Choosing moments to bound the energy of a C₂₀H₁₆ hydrocarbon with three hexagons in the Hubbard model

The molecule is C₂₀H₁₆, with the SMILES C=Cc1ccc2ccccc2c1C=Cc1ccccc1. Its 20 carbons, numbered in that order, have one π orbital each, and the 22 bonds are 1–2–…–20, 3–12, 6–11 and 15–20. The Hamiltonian is H = −t Σ hᵢⱼ + U Σ nᵢ↑nᵢ↓, where hᵢⱼ = Σσ (c†ᵢσ cⱼσ + h.c.) hops along a bond. Here t = 1 and U = 8, so energies are in units of t.

E₀ is the lowest energy of this finite lattice model with 20 π electrons. Which of nine families of constraints raise a lower bound on it most cheaply?

Bounds are rounded outwards (lower ones down, upper ones up). Unless stated otherwise, gaps and percentages come from the printed numbers.

The Hückel levels are ±2.420, ±2.137, ±1.858, ±1.541, ±1.333, ±1.221, ±1, ±0.853, ±0.787 and ±0.371, so 20 free electrons close a shell below a gap of 0.742, at a total of −27.04. With the interaction, the best determinant found, which breaks spin symmetry with |n↑ − n↓| up to 0.97, gives E₀ ≤ −5.390, and a matrix-product state of bond dimension 200 gives E₀ ≤ −7.089. Their difference, 1.699, serves as the correlation energy.

A ground state makes the matrix ⟨A†B⟩ positive semidefinite for A, B in any list of operators, and has ⟨A†(Σnᵢ − 20)⟩ = 0, so the least ⟨H⟩ under these conditions is a lower bound. The first list has 1, cᵢσ, nᵢ, nᵢ↑nᵢ↓, cᵢ↑cᵢ↓, the spins Sᵢ and their adjoints. Averaging over spin rotations, particle–hole conjugation and the symmetry (16↔20, 17↔19) leaves 724 unknown moments, and the bound is −27.041, which up to rounding is no better than dropping the interaction. No state has the optimal moments found. They make atom 2 empty, single and double with probabilities p₀ = 0.000, p₁ = 1.000 and p₂ = 0.000, for which Cauchy–Schwarz limits √(⟨h₁₂⟩² + ⟨h₂₃⟩²) to √(8p₁)(√p₀ + √p₂) = 0.00, yet they have √(1.791² + 0.860²) = 1.99.

At atom 3 the equations of motion are
  [c₃↑, H] = −c₂↑ − c₄↑ − c₁₂↑ + 8n₃↓c₃↑,
  [n₃↓c₃↑, H] = 8n₃↓c₃↑ − (n₃↓c₂↑ − S⁻₃c₂↓ + c†₂↓c₃↑c₃↓) − (n₃↓c₄↑ − S⁻₃c₄↓ + c†₄↓c₃↑c₃↓) − (n₃↓c₁₂↑ − S⁻₃c₁₂↓ + c†₁₂↓c₃↑c₃↓).
They suggest some of these nine candidates, each taken together with adjoints, spin-rotated images and i ↔ j:
- Hubbard operators: nᵢ↓cᵢ↑ on the 20 atoms
- hops: Σσ c†ᵢσ cⱼσ on the 22 bonds
- spin-flip hops: c†ᵢ↑cⱼ↓ on the 22 bonds
- spin-dressed electrons: Sᶻᵢcⱼ↑ + S⁻ᵢcⱼ↓ on the 22 bonds
- charge-dressed electrons: nᵢcⱼ↑ on the 22 bonds
- electron triples: cᵢ↑cᵢ↓cⱼ↑ on the 22 bonds
- distant pair dressings: c†ₖ↓cᵢ↑cᵢ↓ on the 29 pairs i, k two bonds apart
- two-site density matrices: ρ ⪰ 0 on the 22 bonds
- stationarity conditions: ⟨[H, A†B]⟩ = 0, true of any eigenstate, for A and B of the form cᵢ↑ or nᵢ↓cᵢ↑

Each round tries every candidate left. The table gives the share of the remaining gap that it closes, and in brackets the moments that it adds. Of those that close at least 2% and a third of the round's largest share, the best per added moment is kept. A row ends when its family is kept, and too large means over 3500 moments. Nothing tried in round 6 reaches 2%, so we stop there. Figures for sets whose bounds aren't printed use unrounded values.

candidate | round 1 | round 2 | round 3 | round 4 | round 5 | round 6
Hubbard operators | 89% (228) | 79% (209)
hops | 64% (664) | 47% (664) | 0% (664) | 0% (664) | 1% (612) | 1% (612)
spin-flip hops | 1% (354) | 31% (354) | 0.2% (354) | 14% (354)
spin-dressed electrons | 0% (656) | 38% (637) | 51% (947)
charge-dressed electrons | 80% (656) | 64% (637) | 19% (947) | 2% (1549) | too large | too large
electron triples | 0% (396) | 16% (377) | 0% (377) | 0% (377) | 1% (351) | 0% (351)
distant pair dressings | 0% (1051) | 12% (1051) | 0.5% (1459) | too large | too large | too large
two-site density matrices | 46% (19)
stationarity conditions | 0% (308) | 0% (308) | <0.1% (224) | 0.2% (224) | 2% (198)

round | added | moments | largest block | seconds for the kept set | E₀ ≥ | gap/correlation energy
1 | two-site density matrices | 743 | 19 | 0.7 | −17.860 | 634%
2 | Hubbard operators | 952 | 36 | 0.9 | −9.323 | 131%
3 | spin-dressed electrons | 1899 | 74 | 3.8 | −8.185 | 65%
4 | spin-flip hops | 2253 | 74 | 9.7 | −8.035 | 56%
5 | stationarity conditions | 2451 | 74 | 13 | −8.013 | 54%

The spin-dressed electrons work together with the two-site density matrices: they raise the bound by under 0.001 in round 1, but by 4.085 in round 2. Once the Hubbard operators are in, the gain from charge-dressed electrons falls from 6.886 to 0.425. Leaving one family out of the final set multiplies its gap by 1.01 (two-site density matrices), 6.7 (Hubbard operators), 2.4 (spin-dressed electrons), 1.18 (spin-flip hops) and 1.02 (stationarity conditions).

Here are some uncertified moments of the optima found, beside the symmetry-averaged trial state's. Some spin correlations are left out.

moment | round 1 | round 2 | round 5 | trial state
⟨n₁↑n₁↓⟩ | 0.045 | 0.024 | 0.024 | 0.025
⟨n₂↑n₂↓⟩ | 0.045 | 0.042 | 0.038 | 0.037
⟨n₃↑n₃↓⟩ | 0.045 | 0.054 | 0.048 | 0.048
⟨n₄↑n₄↓⟩ | 0.045 | 0.040 | 0.038 | 0.039
⟨n₅↑n₅↓⟩ | 0.045 | 0.040 | 0.038 | 0.038
⟨n₆↑n₆↓⟩ | 0.045 | 0.055 | 0.050 | 0.050
⟨n₇↑n₇↓⟩ | 0.045 | 0.040 | 0.038 | 0.038
⟨h₁₂⟩ | 1.146 | 0.832 | 0.789 | 0.833
⟨h₂₃⟩ | 1.146 | 0.709 | 0.559 | 0.442
⟨h₃₄⟩ | 1.146 | 0.722 | 0.635 | 0.577
⟨h₃,₁₂⟩ | 1.094 | 0.676 | 0.619 | 0.623
⟨h₄₅⟩ | 1.146 | 0.778 | 0.723 | 0.704
⟨h₅₆⟩ | 1.146 | 0.719 | 0.622 | 0.554
⟨h₆₇⟩ | 1.146 | 0.722 | 0.640 | 0.571
⟨S₁·S₂⟩ | – | – | −0.589 | −0.633
⟨S₂·S₃⟩ | – | – | −0.346 | −0.208
⟨S₃·S₄⟩ | – | – | −0.413 | −0.337
⟨S₃·S₁₂⟩ | – | – | −0.393 | −0.377
⟨S₄·S₅⟩ | – | – | −0.512 | −0.475
⟨S₅·S₆⟩ | – | – | −0.401 | −0.313

With the multipliers checked in interval arithmetic, the families kept give −8.013 ≤ E₀ ≤ −7.089. For other values of U, here is the bracket with the first list and Hubbard operators. Adding the hops, spin-flip hops, electron triples, two-site density matrices or stationarity conditions closes under 0.5% of it in each case.

U | 1 | 2 | 4 | 16
E₀ ≤ | −22.371 | −18.412 | −12.592 | −3.677
E₀ ≥ | −22.630 | −19.229 | −14.474 | −5.225